Ising chain, with J₁, J₂, J₄ and h

An infinite chain has spins σ = ±1. The energy is the sum over i of w = J₁σᵢ₋₁σᵢ + J₂σᵢ₋₂σᵢ + J₄σᵢ₋₄σᵢ − hσᵢ. Bound the least energy per site, E₀, over all sequences, for (J₁, J₂, J₄, h) = (−1, 3, 2, 8), (6, −5, 5, 4), (2, 1, −1, 2) and (5, 6, −1, 11).

A sequence is a walk v → v′ on 16 states, the last four symbols, and w(x) is the cost of appending x. For any function u, u(v′) − u(v) telescopes, so E₀ ≥ min [w + u(v′) − u(v)] over all steps. Any cycle's mean cost is an upper bound, and the best u reaches the minimum mean cycle.

For (−1, 3, 2, 8), no step is cheaper than appending + to −+−+, so E₀ ≥ −1 − 3 − 2 − 8 = −14. Howard's policy iteration chooses one step p from each state, at first the cheapest. It keeps the best cycle, reroutes the states that miss it, and solves u(v) = w − (cycle mean) + u(v′) along p. The next round takes the steps of least w + u(v′). The table gives each round's p, after rerouting, and its u.

v | w(+) | w(−) | p₁ | u₁ | p₂ | u₂ | p₃ | u₃
++++ | −4 | 4 | + | 0 | + | 0 | − | 0
+++− | −2 | 2 | + | −8 | − | −12 | − | −26/3
++−+ | −10 | 10 | + | −10 | + | −10 | + | −8
++−− | −8 | 8 | + | −18 | + | −18 | + | −46/3
+−++ | −4 | 4 | + | −4 | + | −4 | + | −8/3
+−+− | −2 | 2 | + | −12 | − | −16 | − | −38/3
+−−+ | −10 | 10 | + | −14 | + | −14 | + | −12
+−−− | −8 | 8 | + | −22 | + | −22 | + | −58/3
−+++ | −8 | 8 | + | −4 | + | −4 | + | −10/3
−++− | −6 | 6 | + | −12 | + | −12 | + | −28/3
−+−+ | −14 | 14 | + | −14 | + | −14 | + | −12
−+−− | −12 | 12 | + | −22 | + | −22 | + | −58/3
−−++ | −8 | 8 | + | −8 | + | −8 | + | −20/3
−−+− | −6 | 6 | + | −16 | + | −16 | + | −40/3
−−−+ | −14 | 14 | + | −18 | + | −18 | + | −16
−−−− | −12 | 12 | + | −26 | + | −26 | + | −70/3

Gaps are relative to the full range of the energy per site, from the minimum to the maximum mean cycle, 50/3.
Round 1: repeating (+) gives E₀ ≤ −4. A worst step, +++− → ++−−, gives E₀ ≥ 2 − 18 + 8 = −8, a gap of 24%.
Round 2: repeating (+) gives E₀ ≤ −4. The worst step, ++++ → +++−, gives E₀ ≥ 4 − 12 = −8, a gap of 24%.
Round 3: repeating (−−++++) gives E₀ ≤ −14/3. Take u = u₃. Then no excess Δ = w + u(v′) − u(v) + 14/3 is negative:

v | u | Δ(+) | Δ(−)
++++ | 0 | 2/3 | 0
+++− | −26/3 | 10/3 | 0
++−+ | −8 | 0 | 10
++−− | −46/3 | 0 | 26/3
+−++ | −8/3 | 0 | 2
+−+− | −38/3 | 10/3 | 0
+−−+ | −12 | 0 | 40/3
+−−− | −58/3 | 0 | 26/3
−+++ | −10/3 | 0 | 22/3
−++− | −28/3 | 0 | 14/3
−+−+ | −12 | 0 | 18
−+−− | −58/3 | 0 | 50/3
−−++ | −20/3 | 0 | 10
−−+− | −40/3 | 0 | 14/3
−−−+ | −16 | 0 | 64/3
−−−− | −70/3 | 0 | 50/3

Δ vanishes along ++−− → +−−+ → −−++ → −+++ → ++++ → +++− → ++−−, which repeats (++++−−), so E₀ = (J₁ − J₂ − J₄ − h)/3 = −14/3. No other cycle ties. A cheapest fault, …(++++−−) +++++−− (++++−−)…, pays 2/3 on ++++ → ++++. Now vary h ≥ 0 alone. As E₀ is concave, certificates at the crossings and limits (not shown) prove the whole table.

a ground state | E₀ | range
(++++−−−−) | −5/2 | 0 ≤ h ≤ 3/2
(++++−−) | (−6 − h)/3 | 3/2 ≤ h ≤ 9
(+) | 4 − h | h ≥ 9

For (6, −5, 5, 4), no step is cheaper than appending + to −++−, so E₀ ≥ −6 − 5 − 5 − 4 = −20.

v | w(+) | w(−) | p₁ | u₁ | p₂ | u₂ | p₃ | u₃ | p₄ | u₄
++++ | 2 | −2 | − | −6 | − | 4 | − | 24/5 | − | 24/5
+++− | −10 | 10 | + | −10 | + | −2 | + | −8/5 | + | −8/5
++−+ | 12 | −12 | − | −6 | − | 0 | − | 0 | − | 0
++−− | 0 | 0 | + | −10 | + | −4 | + | −8/5 | + | −8/5
+−++ | 2 | −2 | − | −16 | − | −6 | − | −26/5 | − | −26/5
+−+− | −10 | 10 | + | 0 | − | 4 | + | 18/5 | + | 18/5
+−−+ | 12 | −12 | − | −16 | − | −12 | − | −10 | − | −10
+−−− | 0 | 0 | + | 0 | − | 4 | − | 34/5 | − | 34/5
−+++ | −8 | 8 | + | −8 | + | 4 | + | 26/5 | + | 26/5
−++− | −20 | 20 | + | −20 | + | −12 | + | −58/5 | + | −58/5
−+−+ | 2 | −2 | − | 4 | + | 4 | + | 26/5 | + | 26/5
−+−− | −10 | 10 | + | −20 | + | −14 | + | −58/5 | + | −58/5
−−++ | −8 | 8 | + | −10 | + | 4 | + | 28/5 | − | 24/5
−−+− | −20 | 20 | + | −10 | + | −8 | + | −32/5 | + | −32/5
−−−+ | 2 | −2 | − | −6 | − | −2 | − | 0 | − | 0
−−−− | −10 | 10 | + | −10 | + | −4 | + | −8/5 | + | −8/5

Gaps are relative to the full range, 92/5.
Round 1: repeating (+−) gives E₀ ≤ −6. The worst step, −+−+ → +−++, gives E₀ ≥ 2 − 16 − 4 = −18, a gap of 65%.
Round 2: repeating (−−+−++−+) gives E₀ ≤ −8. The worst step, +−+− → −+−+, gives E₀ ≥ −10 + 4 − 4 = −10, a gap of 11%.
Round 3: repeating (−++−+) gives E₀ ≤ −42/5. The worst step, −−++ → −++−, gives E₀ ≥ 8 − 58/5 − 28/5 = −46/5, a gap of 4.3%.
Round 4: repeating (−++−+) gives E₀ ≤ −42/5. Take u = u₄. Then no excess Δ = w + u(v′) − u(v) + 42/5 is negative:

v | u | Δ(+) | Δ(−)
++++ | 24/5 | 52/5 | 0
+++− | −8/5 | 0 | 92/5
++−+ | 0 | 76/5 | 0
++−− | −8/5 | 0 | 84/5
+−++ | −26/5 | 104/5 | 0
+−+− | 18/5 | 0 | 16/5
+−−+ | −10 | 176/5 | 0
+−−− | 34/5 | 8/5 | 0
−+++ | 26/5 | 0 | 48/5
−++− | −58/5 | 0 | 192/5
−+−+ | 26/5 | 0 | 24/5
−+−− | −58/5 | 0 | 184/5
−−++ | 24/5 | 4/5 | 0
−−+− | −32/5 | 0 | 116/5
−−−+ | 0 | 76/5 | 0
−−−− | −8/5 | 0 | 92/5

Δ vanishes along +−+− → −+−+ → +−++ → −++− → ++−+ → +−+−, which repeats (++−+−), so E₀ = (J₂ − 3J₁ − 3J₄ − h)/5 = −42/5. No other cycle ties. A cheapest fault, …(++−+−) −+−++−+− (++−+−)…, pays 16/5 on +−+− → −+−−. Now vary J₂ alone.

a ground state | E₀ | range
(+−) | J₂ − 1 | J₂ ≤ −8
(++−+−) | (J₂ − 37)/5 | −8 ≤ J₂ ≤ −3
(++−+−−+−) | −8 | −3 ≤ J₂ ≤ 9
(++−) | (−15 − J₂)/3 | 9 ≤ J₂ ≤ 15
(++−−) | 5 − J₂ | J₂ ≥ 15

For (2, 1, −1, 2), no step is cheaper than appending + to ++−−, so E₀ ≥ −2 − 1 − 1 − 2 = −6.

v | w(+) | w(−) | p₁ | u₁
++++ | 0 | 0 | − | 2
+++− | −4 | 4 | + | 0
++−+ | −2 | 2 | + | 2
++−− | −6 | 6 | + | −2
+−++ | 0 | 0 | + | 2
+−+− | −4 | 4 | + | 2
+−−+ | −2 | 2 | + | 2
+−−− | −6 | 6 | + | 0
−+++ | 2 | −2 | − | 0
−++− | −2 | 2 | + | 2
−+−+ | 0 | 0 | + | 4
−+−− | −4 | 4 | + | 0
−−++ | 2 | −2 | − | 2
−−+− | −2 | 2 | + | 4
−−−+ | 0 | 0 | + | 4
−−−− | −4 | 4 | + | 2

Round 1: repeating (+++−) gives E₀ ≤ −2. Take u = u₁. Then no excess Δ = w + u(v′) − u(v) + 2 is negative:

v | u | Δ(+) | Δ(−)
++++ | 2 | 2 | 0
+++− | 0 | 0 | 4
++−+ | 2 | 0 | 4
++−− | −2 | 0 | 10
+−++ | 2 | 0 | 2
+−+− | 2 | 0 | 4
+−−+ | 2 | 0 | 6
+−−− | 0 | 0 | 10
−+++ | 0 | 6 | 0
−++− | 2 | 0 | 0
−+−+ | 4 | 0 | 0
−+−− | 0 | 0 | 6
−−++ | 2 | 2 | 0
−−+− | 4 | 0 | 0
−−−+ | 4 | 0 | 2
−−−− | 2 | 0 | 6

Δ vanishes along +−+− → −+−+ → +−+−, which repeats (+−), so E₀ = J₂ + J₄ − J₁ = −2. The only other such cycles, (+++−) and (++−−), share no state with it or each other, so there is no residual entropy. Now vary h ≥ 0 alone.

a ground state | E₀ | range
(+−) | −2 | 0 ≤ h ≤ 2
(+++−) | (−2 − h)/2 | 2 ≤ h ≤ 6
(+) | 2 − h | h ≥ 6

For (5, 6, −1, 11), no step is cheaper than appending + to ++−−, so E₀ ≥ −5 − 6 − 1 − 11 = −23.

v | w(+) | w(−) | p₁ | u₁ | p₂ | u₂
++++ | −1 | 1 | − | 15/2 | − | 22
+++− | −11 | 11 | + | 0 | + | 14
++−+ | −13 | 13 | + | 9/2 | + | 18
++−− | −23 | 23 | + | −31/2 | + | 0
+−++ | −1 | 1 | + | 11 | − | 24
+−+− | −11 | 11 | + | 2 | + | 16
+−−+ | −13 | 13 | + | 1 | + | 16
+−−− | −23 | 23 | + | −27/2 | + | 2
−+++ | 1 | −1 | − | 11/2 | − | 20
−++− | −9 | 9 | + | 2 | − | 16
−+−+ | −11 | 11 | + | 13/2 | + | 20
−+−− | −21 | 21 | + | −27/2 | + | 2
−−++ | 1 | −1 | − | 15/2 | − | 22
−−+− | −9 | 9 | + | 4 | − | 18
−−−+ | −11 | 11 | + | 3 | + | 18
−−−− | −21 | 21 | + | −23/2 | + | 4

Gaps are relative to the full range, 28.
Round 1: repeating (+++−) gives E₀ ≤ −13/2. A worst step, −++− → ++−−, gives E₀ ≥ 9 − 31/2 − 2 = −17/2, a gap of 7.1%.
Round 2: repeating (++−−) gives E₀ ≤ −7. Take u = u₂. Then no excess Δ = w + u(v′) − u(v) + 7 is negative:

v | u | Δ(+) | Δ(−)
++++ | 22 | 6 | 0
+++− | 14 | 0 | 4
++−+ | 18 | 0 | 18
++−− | 0 | 0 | 32
+−++ | 24 | 2 | 0
+−+− | 16 | 0 | 4
+−−+ | 16 | 0 | 22
+−−− | 2 | 0 | 32
−+++ | 20 | 10 | 0
−++− | 16 | 0 | 0
−+−+ | 20 | 0 | 14
−+−− | 2 | 0 | 28
−−++ | 22 | 6 | 0
−−+− | 18 | 0 | 0
−−−+ | 18 | 0 | 18
−−−− | 4 | 0 | 28

Δ vanishes along −++− → ++−+ → +−++ → −++−, which repeats (++−), so E₀ = (−J₁ − J₂ − J₄ − h)/3 = −7. Other cycles, such as (++−−), have no excess either. In all, 7 steps on 6 states lie on such cycles. The largest eigenvalue of their adjacency matrix is the root 1.2207 of x⁴ − x − 1, whose logarithm, 0.199, is the residual entropy per site. Now vary J₂ alone.

a ground state | E₀ | range
(+) | J₂ − 7 | J₂ ≤ 1/2
(+++−) | −13/2 | 1/2 ≤ J₂ ≤ 9/2
(++−) | (−15 − J₂)/3 | 9/2 ≤ J₂ ≤ 6
(++−−) | −1 − J₂ | J₂ ≥ 6